Local energies for hard-core bosons on a graph of five sites and five bonds

The bonds ⟨ij⟩ are 1–2, 2–3, 2–4, 3–4, 4–5. N bosons, at most one to a site, have H = Σ [V nᵢnⱼ − t(bᵢ†bⱼ + bⱼ†bᵢ)]. Enclose the lowest eigenvalue E₀ for
  (a) N = 2; t = 2; V = 1
  (b) N = 2; t = 2 on 2–3, 3–4 and 1 elsewhere; V = −2 on 1–2, 4–5 and −4 elsewhere
  (c) N = 2; t = 1; V = −4

Bounds are rounded outwards (lower ones down, upper ones up). Percentages come from the rounded numbers as printed.

(a) No off-diagonal element is positive, so by Perron–Frobenius some ground state is nonnegative and has every symmetry. Up to the site permutation (1 5)(2 4), the amplitudes (with their weights) are ψ₁ on 11000 (2), ψ₂ on 10100 (2), ψ₃ on 10010 (2), ψ₄ on 10001 (1), ψ₅ on 01100 (2), ψ₆ on 01010 (1). The weight w counts the configurations that share an amplitude. H is symmetric for the squared norm Σ wψ², and ⟨H⟩ = Σ wψ(Hψ)/Σ wψ². On the amplitudes, H acts as
  (Hψ)₁ = ψ₁ − 2ψ₂ − 2ψ₃
  (Hψ)₂ = −2ψ₁ − 2ψ₃ − 2ψ₅
  (Hψ)₃ = −2ψ₁ − 2ψ₂ − 2ψ₄ − 2ψ₆
  (Hψ)₄ = −4ψ₃
  (Hψ)₅ = −2ψ₂ − ψ₅ − 2ψ₆
  (Hψ)₆ = −4ψ₃ − 4ψ₅ + ψ₆
The row sums are −3, −6, −8, −4, −5, −7, so E₀ ≥ −8 (Gershgorin).

For any positive ψ, the lowest level is a weighted average of the entry-by-entry ratios Hψ/ψ, as the overlap of ψ with that nonnegative ground state shows. So the least ratio is a lower bound (Barta), while ⟨H⟩ is an upper bound. ψ = (2, 3, 4, 3, 3, 4) gives Hψ = (−12, −18, −24, −16, −17, −24), with ratios of about −6, −6, −6, −5.33, −5.67, −6. The least gives E₀ ≥ −6, and ⟨H⟩ = (−48 − 108 − 192 − 48 − 102 − 96)/(8 + 18 + 32 + 9 + 18 + 16) = −594/101 ≤ −5.8811.

ψ = (40, 59, 78, 53, 56, 78) gives Hψ = (−234, −348, −460, −312, −330, −458), with ratios of about −5.85, −5.90, −5.90, −5.89, −5.89, −5.87. The least gives E₀ ≥ −348/59 ≥ −5.8984, and ⟨H⟩ = (−18720 − 41064 − 71760 − 16536 − 36960 − 35724)/(3200 + 6962 + 12168 + 2809 + 6272 + 6084) ≤ −5.8878.

Hence −5.8984 ≤ E₀ ≤ −5.8878, a gap of 0.18% of the trial energy's depth below the best unsymmetrized configuration (at 0). Numerically (uncertified) E₀ ≈ −5.88785, so the lower bound has over 99% of the slack.

(b) Now
  (Hψ)₁ = −2ψ₁ − 2ψ₂ − ψ₃
  (Hψ)₂ = −2ψ₁ − 2ψ₃ − ψ₅
  (Hψ)₃ = −ψ₁ − 2ψ₂ − ψ₄ − ψ₆
  (Hψ)₄ = −2ψ₃
  (Hψ)₅ = −ψ₂ − 5ψ₅ − 2ψ₆
  (Hψ)₆ = −2ψ₃ − 4ψ₅ − 4ψ₆
The row sums are −5, −5, −5, −2, −8, −10, so E₀ ≥ −10.

ψ = (1, 1, 1, 1, 3, 4) gives Hψ = (−5, −7, −8, −2, −24, −30), with ratios −5, −7, −8, −2, −8, −7.5. The least gives E₀ ≥ −8, and ⟨H⟩ = (−10 − 14 − 16 − 2 − 144 − 120)/(2 + 2 + 2 + 1 + 18 + 16) = −306/41 ≤ −7.4634.

ψ = (3, 4, 4, 2, 14, 17) gives Hψ = (−18, −28, −30, −8, −108, −132), with ratios of about −6, −7, −7.5, −4, −7.71, −7.76. The least gives E₀ ≥ −132/17 ≥ −7.7648, and ⟨H⟩ = (−108 − 224 − 240 − 16 − 3024 − 2244)/(18 + 32 + 32 + 4 + 392 + 289) = −5856/767 ≤ −7.6349.

ψ = (10, 17, 18, 5, 72, 88) gives Hψ = (−72, −128, −137, −36, −553, −676), with ratios of about −7.2, −7.53, −7.61, −7.2, −7.68, −7.68. The least gives E₀ ≥ −169/22 ≥ −7.6819, and ⟨H⟩ = (−1440 − 4352 − 4932 − 180 − 79632 − 59488)/(200 + 578 + 648 + 25 + 10368 + 7744) ≤ −7.6687.

Hence −7.6819 ≤ E₀ ≤ −7.6687, a gap of 0.36% of the trial energy's depth below the best unsymmetrized configuration (at −4). Numerically E₀ ≈ −7.6696, so the lower bound has 93% of the slack.

(c) Now
  (Hψ)₁ = −4ψ₁ − ψ₂ − ψ₃
  (Hψ)₂ = −ψ₁ − ψ₃ − ψ₅
  (Hψ)₃ = −ψ₁ − ψ₂ − ψ₄ − ψ₆
  (Hψ)₄ = −2ψ₃
  (Hψ)₅ = −ψ₂ − 5ψ₅ − ψ₆
  (Hψ)₆ = −2ψ₃ − 2ψ₅ − 4ψ₆
The row sums are −6, −3, −4, −2, −7, −8, so E₀ ≥ −8.

ψ = (2, 2, 2, 1, 5, 6) gives Hψ = (−12, −9, −11, −4, −33, −38), with ratios of about −6, −4.5, −5.5, −4, −6.6, −6.33. The least gives E₀ ≥ −33/5 = −6.6, and ⟨H⟩ = (−48 − 36 − 44 − 4 − 330 − 228)/(8 + 8 + 8 + 1 + 50 + 36) = −230/37 ≤ −6.2162.

ψ = (3, 3, 3, 1, 11, 12) gives Hψ = (−18, −17, −19, −6, −70, −76), with ratios of about −6, −5.67, −6.33, −6, −6.36, −6.33. The least gives E₀ ≥ −70/11 ≥ −6.3637, and ⟨H⟩ = (−108 − 102 − 114 − 6 − 1540 − 912)/(18 + 18 + 18 + 1 + 242 + 144) = −2782/441 ≤ −6.3083.

ψ = (18, 19, 21, 7, 81, 88) gives Hψ = (−112, −120, −132, −42, −512, −556), with ratios of about −6.22, −6.32, −6.29, −6, −6.32, −6.32. The least gives E₀ ≥ −512/81 ≥ −6.3210, and ⟨H⟩ = (−4032 − 4560 − 5544 − 294 − 82944 − 48928)/(648 + 722 + 882 + 49 + 13122 + 7744) ≤ −6.3151.

Hence −6.3210 ≤ E₀ ≤ −6.3151, a gap of 0.25% of the trial energy's depth below the best unsymmetrized configuration (at −4). Numerically E₀ ≈ −6.31531, so the lower bound has 96% of the slack.